Finite-size gap criteria for a 5-state chain with a matrix-product ground state

On an infinite chain with the states |0⟩, |1⟩, |2⟩, |3⟩, |4⟩, Ω has amplitudes ⋯A(s₁)A(s₂)⋯, where
A(0) = [[1,0,0], [0,0,0], [0,0,−1]]
A(1) = [[0,0,1], [1,0,0], [0,1,0]]
A(2) = [[0,0,1], [−1,0,0], [0,1,0]]
A(3) = [[0,1,0], [0,0,0], [1,0,0]]
A(4) = [[0,0,0], [0,1,0], [0,0,1]]
In H = Σhᵢ, each h projects 2 adjacent sites on the kernel of their density matrix in Ω. Bound the bulk gap Δ.

All bounds are rounded outwards (lower ones down, upper ones up). The percentage width comes from the printed bounds, as does the percentage after “at least”, which is rounded down.

The entries of A(s₁)A(s₂) give the 2-site states that occur in Ω:
(1,1): |00⟩ + |13⟩ + |23⟩ + |31⟩ − |32⟩
(1,2): |03⟩ + |11⟩ + |12⟩ + |21⟩ + |22⟩ + |34⟩
(1,3): |01⟩ + |02⟩ − |10⟩ + |14⟩ − |20⟩ + |24⟩
(2,1): |10⟩ − |20⟩ + |41⟩ − |42⟩
(2,2): |13⟩ − |23⟩ + |44⟩
(2,3): |11⟩ + |12⟩ − |21⟩ − |22⟩
(3,1): −|03⟩ + |11⟩ − |12⟩ + |21⟩ − |22⟩ + |30⟩ + |43⟩
(3,2): −|01⟩ − |02⟩ + |14⟩ + |24⟩ + |33⟩ + |41⟩ + |42⟩
(3,3): |00⟩ − |04⟩ + |31⟩ + |32⟩ − |40⟩ + |44⟩
They span 9 of 25 dimensions. Products of length 2 span all 3×3 matrices and 3 sites have exactly 9 zero-energy states. So on any longer stretch those differ only by their end indices, and Ω is the infinite chain's only one. The range of h is the orthogonal complement, spanned by these orthogonal vectors (squared norms in brackets):
φ₁ = |00⟩ − |31⟩ (2); φ₂ = |04⟩ − |40⟩ (2); φ₃ = |13⟩ + |32⟩ − |44⟩ (3); φ₄ = |04⟩ + |23⟩ + |32⟩ + |40⟩ + |44⟩ (5); φ₅ = 15|00⟩ + 12|04⟩ − 10|13⟩ − 18|23⟩ + 15|31⟩ + 2|32⟩ + 12|40⟩ − 8|44⟩ (1230)
φ₆ = |01⟩ − |02⟩ (2); φ₇ = |14⟩ − |24⟩ (2); φ₈ = |10⟩ − |20⟩ − |41⟩ + |42⟩ (4); φ₉ = |01⟩ + |02⟩ + |10⟩ + |20⟩ + |41⟩ + |42⟩ (6); φ₁₀ = |10⟩ + |14⟩ + |20⟩ + |24⟩ − |41⟩ − |42⟩ (6); φ₁₁ = |01⟩ + |02⟩ − |14⟩ − |24⟩ + 6|33⟩ − |41⟩ − |42⟩ (42)
φ₁₂ = |30⟩ − |43⟩ (2); φ₁₃ = |11⟩ − |12⟩ − |21⟩ + |22⟩ (4); φ₁₄ = 2|03⟩ − |12⟩ − |22⟩ (6); φ₁₅ = |11⟩ + |21⟩ − |30⟩ − 2|34⟩ − |43⟩ (8); φ₁₆ = 8|03⟩ − 3|11⟩ + 8|12⟩ − 3|21⟩ + 8|22⟩ + 15|30⟩ − 18|34⟩ + 15|43⟩ (984)

H² is H plus anticommutators, and only those of overlapping terms can be negative. Projectors obey {h₁,h₂} ≥ −c(h₁ + h₂), where c² is the largest eigenvalue x < 1 of h₁h₂. Its distinct blocks with such an x above 0:
On the 41 states connected to |000⟩ h₁ and h₂ have ranks 26 and 26; x = 0.798
On the 42 states connected to |001⟩ h₁ and h₂ have ranks 27 and 27; x = 0.679
On the 42 states connected to |003⟩ h₁ and h₂ have ranks 27 and 27; x = 0.763
So c ≤ 0.894: H² ≥ (1 − 2c)H has coefficient −0.788 and fails.

Finite-size criteria. Let εₘ be the least nonzero level of m consecutive terms. Here ε₃ ≥ 0.1442, so for weights wⱼ the translates of (Σwⱼhⱼ)² sum to at least ε₃(Σwⱼ)²H/3, by Cauchy–Schwarz. That sum counts the products of terms n apart with weight qₙ = Σwⱼwⱼ₊ₙ. Compared with q₁H², it lacks only products of commuting terms, which are ≥ 0, and h² = h bounds its excess.
Knabe's flat weights: w = (1, 1, 1), q = (3, 2, 1), so 2H² + H ≥ (3²/3)·0.1442H, which is empty unless ε₃ > 1/3.
Gosset and Mozgunov's j(m + 1 − j): w = (3, 4, 3), q = (34, 24, 9), so 24H² + 10H ≥ (10²/3)·0.1442H, which is empty unless ε₃ > 3/10.

The transfer map E(X) = ΣA(s)XA(s)ᵀ is [[1,1,2], [2,1,0], [1,2,2]] on X₁₁,X₂₂,X₃₃ and [[0,0,0], [0,1,0], [1,2,−1]] on X₁₂,X₂₃,X₃₁ (likewise transposed). From (x + 1)²x²(x − 1)²(x − 4)(x² + 1) = 0 its top eigenvalue is λ = 4, with left eigenvector L = diag(1, 1, 1) and right R = diag(6, 4, 7). The next in modulus is 1, so the correlation length is 0.721.

Upper bound. Superpose, with phases zˣ = e^(ikx), the states in which site x has B in place of A, where B(0) = e₂₃ + 3e₃₁, B(1) = 4e₃₃, B(2) = −e₂₂ + 4e₃₃, B(3) = 3e₃₂, B(4) = 0 in matrix units eᵢⱼ. A term of H feels only the copies with B under it, and each φ with N ≠ 0 contributes:
φ | N = ⟨φ|BA + zAB⟩ | tr(N†LNR)/‖φ‖²
φ₁ | −e₂₃ − 3ze₃₁ | 61/2
φ₂ | (1−z)e₂₃ − 3ze₃₁ | 34 − 7 cos k
φ₃ | 2ze₁₂ + e₃₁ | 22/3
φ₄ | 2ze₁₂ + (1+z)e₂₃ + (1+3z)e₃₁ | 18 + 10 cos k
φ₅ | −86ze₁₂ + (−3+12z)e₂₃ + (−28−9z)e₃₁ | 7169/246 + (84/41) cos k
φ₇ | e₂₂ | 2
φ₈ | −ze₂₂ | 1
φ₉ | 6ze₁₁ + (2−z)e₂₂ + (−2+2z)e₃₃ | 146/3 − 12 cos k
φ₁₀ | 6ze₁₁ + (−1+z)e₂₂ − 6ze₃₃ | 238/3 − (4/3) cos k
φ₁₁ | (3+z)e₂₂ + (−2−16z)e₃₃ | 310/7 + (236/21) cos k
φ₁₂ | ze₁₃ − 3ze₃₂ | 43/2
φ₁₃ | 2e₂₁ | 6
φ₁₄ | −8ze₁₃ + e₂₁ + (−2−4z)e₃₂ | 89 + (32/3) cos k
φ₁₅ | 7ze₁₃ − e₂₁ + (2−3z)e₃₂ | 401/8 − 6 cos k
φ₁₆ | 55ze₁₃ + 19e₂₁ + (10+5z)e₃₂ | 7947/328 + (50/123) cos k
The sum 485.1 + (6911/861) cos k, over λ²tr(LR) = 272, is the energy per site: 1.754 at k = π. Copies 0,1,2,3 sites apart overlap by 325/68, −173/136, 59/272, −173/2176, and the Fourier sum of all overlaps is the squared norm per site, 541/68. So Δ ≤ 0.221. The single mode Σₓe^(ikx)(Oₓ − ⟨O⟩)Ω with O = |1⟩⟨0| and k = π gives 0.513. Optimizing B on 1, 2, 3 sites (36, 180, 900 parameters, 8 s) gives Δ ≤ 0.212, 0.189, 0.188 at k = π.

The lower bounds from each length follow, but no length makes a finite-size criterion positive. A semidefinite program also finds a γ for which H² − γH splits into positive m-term pieces and positive distant products, so Δ ≥ γ.
m | largest matrix | εₘ ≥ | unknowns in the program | γ | seconds
2 | 42 | 0.1067 | 51 | fails (≈ −0.31) | 0.08
3 | 209 | 0.1442 | 2301 | 0.172 | 7

So 0.172 ≤ Δ ≤ 0.188, a width of 8.5% of the upper bound. The level ε₃ ≤ 0.1443, with 28, 53, 19% of its energy on successive terms, lies at least 16% below Δ: the ends put it inside the bulk gap.